Limits on short-range order in an alloy on the square lattice

The infinite square lattice consists of the integer points (x, y), with metric R² = x² + y². A fraction θ of the sites hold solute atoms (n = 1), and the rest host atoms (n = 0). Each symmetry class of pairs has a mean P = ⟨nᵢnⱼ⟩ and a Warren–Cowley parameter α = (P − θ²)/(θ − θ²).

class | R² | example | pairs per site
1 | 1 | (0,0) to (1,0) | 2
2 | 2 | (0,0) to (1,1) | 2
4 | 5 | (0,0) to (2,1) | 4

Bound α₄ from both sides, over all arrangements with (θ, α₁, α₂) = (1/2, 0, 0.35), (1/2, −0.5, 0), (2/5, 0.35, 0.35), (1/3, 0.35, −0.25), (1/4, −0.1, 0.1), (1/4, −0.3, 0.5), (1/4, −0.3, 0), (1/4, 0.4, 0.25) or (2/5, 0.05, 0.2).

An inequality that holds in every state of a small cluster can be averaged over all the cluster's symmetry images. That makes it a linear constraint on the moments (θ, P₁, P₂, P₄) in any configuration, periodic or not. Below, a, b, c, … are the values on a cluster's sites, in order, and brackets give the classes of their pairs. Coexisting domains of periodic structures attain any weighted mean of their moments.

For (1/2, 0, 0.35), P = (1 + α)/4.
Trivially P₁ ≥ 0, so α₁ ≥ −1. Let I be solute atoms only where x + y ≡ 0 mod 2 (2-site √2×√2 cell), with moments (1/2, 0, 1/2, 0). Pure I attains it.
On the pair a (0,0), b (1,0) [in class 1], L₁ = ⟨b(1−a)⟩ = θ − P₁ ≥ 0.
P₁ = θ − L₁ ≤ 1/2, so α₁ ≤ 1. Let II be the pure host, with moments (0, 0, 0, 0). Let III be the pure solute, with moments (1, 1, 1, 1). The mixture (1/2) II + (1/2) III attains it.

Now fix α₁ = 0, so that P₁ = 1/4.
Trivially P₂ ≥ 0, so α₂ ≥ −1. Let IV be solute atoms only where y ≡ 0 mod 2 (2-site cell), with moments (1/2, 1/4, 0, 1/4). Pure IV attains it.
On (0,0), (1,1) [in class 2], L₂ = ⟨a(1−b)⟩ = θ − P₂ ≥ 0.
P₂ = θ − L₂ ≤ 1/2, so α₂ ≤ 1. The mixture (1/4) II + (1/2) I + (1/4) III attains it.

Now fix α₂ = 0.35, so that P₁ = 1/4 and P₂ = 27/80.
On the triangle a (0,0), b (1,0), c (2,1) [ab in class 1; bc in 2; ac in 4], the integer N = a−b+c has ⟨N⟩ = θ and ⟨N²⟩ = 3θ − 2P₁ − 2P₂ + 2P₄, so N(N−1) ≥ 0 gives L₃ = θ − P₁ − P₂ + P₄ ≥ 0.
P₄ = P₁ + P₂ + L₃ − θ ≥ 7/80, so α₄ ≥ −13/20. Let V be solute atoms only where y ≡ 0, 1 mod 4 (4-site cell), with moments (1/2, 3/8, 1/4, 1/8). The mixture (1/160) II + (27/80) I + (13/20) V + (1/160) III attains it.
On the sites of L₃, (a+b−c)(a+b−c−1) ≥ 0 gives L₄ = θ + P₁ − P₂ − P₄ ≥ 0.
P₄ = θ + P₁ − P₂ − L₄ ≤ 33/80, so α₄ ≤ 13/20. Let VI be solute atoms only where 2x + y ≡ 0, 1 mod 4 (4-site cell), with moments (1/2, 1/8, 1/4, 3/8). The mixture (27/160) II + (1/80) I + (13/20) VI + (27/160) III attains it. These bounds on α₄ span 65% of a lone pair's range, −1 to 1.

For (1/2, −0.5, 0), P = (1 + α)/4, so P₁ = 1/8 and P₂ = 1/4.
On (0,0), (2,1), (1,2) [bc in 2; ab, ac in 4], (a+b+c−1)(a+b+c−2) ≥ 0 gives L₅ = 1 − 3θ + P₂ + 2P₄ ≥ 0.
P₄ = (3θ + L₅ − 1 − P₂)/2 ≥ 1/8, so α₄ ≥ −1/2. The mixture (1/2) I + (1/2) IV attains it.
P₄ = θ + P₁ − P₂ − L₄ ≤ 3/8, so α₄ ≤ 1/2. Pure VI attains it. These bounds on α₄ span 50% of a lone pair's range, −1 to 1.

For (2/5, 0.35, 0.35), P = (4 + 6α)/25, so P₁ = 61/250 and P₂ = 61/250.
P₄ = P₁ + P₂ + L₃ − θ ≥ 11/125, so α₄ ≥ −3/10. The mixture (21/100) II + (39/250) I + (78/125) V + (1/100) III attains it.
On the sites of L₅, (b+c−a)(b+c−a−1) ≥ 0 gives L₆ = θ + P₂ − 2P₄ ≥ 0.
P₄ = (θ + P₂ − L₆)/2 ≤ 161/500, so α₄ ≤ 27/40. Let VII be solute atoms only where 2x + y ≡ 0 mod 4 (4-site cell), with moments (1/4, 0, 0, 1/8). The mixture (33/250) II + (78/125) VII + (61/250) III attains it. These bounds on α₄ span 59% of a lone pair's range, −2/3 to 1.

For (1/3, 0.35, −0.25), P = (1 + 2α)/9, so P₁ = 17/90 and P₂ = 1/18.
On a (−1,−1), b (0,0), c (1,0), d (0,1) [bc, bd in 1; ab, cd in 2; ac, ad in 4], N = a−b+c+d has ⟨N⟩ = 2θ and ⟨N²⟩ = 4θ − 4P₁ + 4P₄, so N(N−1) ≥ 0 gives L₇ = θ − 2P₁ + 2P₄ ≥ 0.
P₄ = (2P₁ + L₇ − θ)/2 ≥ 1/45, so α₄ ≥ −2/5. Let VIII be solute atoms only where 4x − y ≡ 0, 1, 4, 5 mod 15 (15-site cell), with moments (4/15, 2/15, 1/15, 0). Let IX be solute atoms only where y ≡ 0 mod 3 (3-site cell), with moments (1/3, 1/6, 0, 0). The mixture (1/18) II + (1/6) VIII + (3/5) IX + (8/45) V attains it.
P₄ = (θ + P₂ − L₆)/2 ≤ 7/36, so α₄ ≤ 3/8. The mixture (11/30) II + (2/45) VII + (8/15) IV + (1/18) III attains it. These bounds on α₄ span 52% of a lone pair's range, −1/2 to 1.

For (1/4, −0.1, 0.1), P = (1 + 3α)/16, so P₁ = 7/160 and P₂ = 13/160.
Trivially P₄ ≥ 0, so α₄ ≥ −1/3. Let X be solute atoms only at (0,0), with periods (2,0), (0,2) (4-site 2×2 cell), with moments (1/4, 0, 0, 0). Let XI be solute atoms only at (0,0), (1,0), (3,0), (0,1), (0,3), with periods (4,0), (0,4) (16-site 4×4 cell), with moments (5/16, 1/8, 1/8, 0). The mixture (13/80) II + (33/80) X + (7/20) XI + (3/40) I attains it.
P₄ = (θ + P₂ − L₆)/2 ≤ 53/320, so α₄ ≤ 11/20. The mixture (51/160) II + (3/8) VII + (3/10) VI + (1/160) III attains it. These bounds on α₄ span 66% of a lone pair's range, −1/3 to 1.

For (1/4, −0.3, 0.5), P = (1 + 3α)/16, so P₁ = 1/160 and P₂ = 5/32.
Trivially P₄ ≥ 0, so α₄ ≥ −1/3. The mixture (5/16) II + (27/80) X + (1/20) XI + (3/10) I attains it.
P₄ = θ + P₁ − P₂ − L₄ ≤ 1/10, so α₄ ≤ 1/5. Let XII be solute atoms only where x − y ≡ 0 mod 3 (3-site cell), with moments (1/3, 0, 1/6, 1/6). The mixture (27/80) II + (39/80) XII + (1/8) I + (1/20) VI attains it. These bounds on α₄ span 40% of a lone pair's range, −1/3 to 1.

For (1/4, −0.3, 0), P = (1 + 3α)/16, so P₁ = 1/160 and P₂ = 1/16.
Trivially P₄ ≥ 0, so α₄ ≥ −1/3. The mixture (1/8) II + (57/80) X + (1/20) XI + (9/80) I attains it.
On the sites of L₇, N = b+c+d−a has ⟨N⟩ = 2θ and ⟨N²⟩ = 4θ + 4P₁ − 4P₄, so N(N−1) ≥ 0 gives L₈ = θ + 2P₁ − 2P₄ ≥ 0.
P₄ = (θ + 2P₁ − L₈)/2 ≤ 21/160, so α₄ ≤ 11/30. The mixture (3/20) II + (1/2) VII + (3/10) XII + (1/20) VI attains it. These bounds on α₄ span 53% of a lone pair's range, −1/3 to 1.

For (1/4, 0.4, 0.25), P = (1 + 3α)/16, so P₁ = 11/80 and P₂ = 7/64.
On a (0,−1), b (1,0), c (2,0), d (0,1), e (1,1), f (2,2), add these lines, whose means follow the arrows:
  b + e → 2θ
  −(bc + be + de) → −3P₁
  −(ab + ef) → −2P₂
  ac + ae + bf + cd + df → 5P₄
Over 2⁶ states the least sum is 0, so L₉ = 2θ − 3P₁ − 2P₂ + 5P₄ ≥ 0.
P₄ = (3P₁ + 2P₂ + L₉ − 2θ)/5 ≥ 21/800, so α₄ ≥ −29/150. The mixture (103/320) II + (9/320) VIII + (11/25) XI + (21/100) V attains it.
P₄ = (θ + P₂ − L₆)/2 ≤ 23/128, so α₄ ≤ 5/8. The mixture (141/320) II + (27/80) VII + (9/80) IV + (7/64) III attains it. These bounds on α₄ span 61% of a lone pair's range, −1/3 to 1.

For (2/5, 0.05, 0.2), P = (4 + 6α)/25, so P₁ = 43/250 and P₂ = 26/125.
On a cluster of 16 sites, optimized weights (not listed), checked on all 2¹⁶ states, give L₁₀ = 17 − 13θ − 76P₁ − 21P₂ + 190P₄ ≥ 0.
P₄ = (13θ + 76P₁ + 21P₂ + L₁₀ − 17)/190 ≥ 141/4750, so α₄ ≥ −619/1140. The mixture (48/125) XI + (21/125) IX + (24/125) I + (32/125) V only reaches −8/15.
P₄ = (θ + P₂ − L₆)/2 ≤ 38/125, so α₄ ≤ 3/5. The mixture (12/125) II + (12/25) VII + (36/125) VI + (17/125) III attains it. These bounds on α₄ span 69% of a lone pair's range, −2/3 to 1.

The searches whose results were kept took 1 s.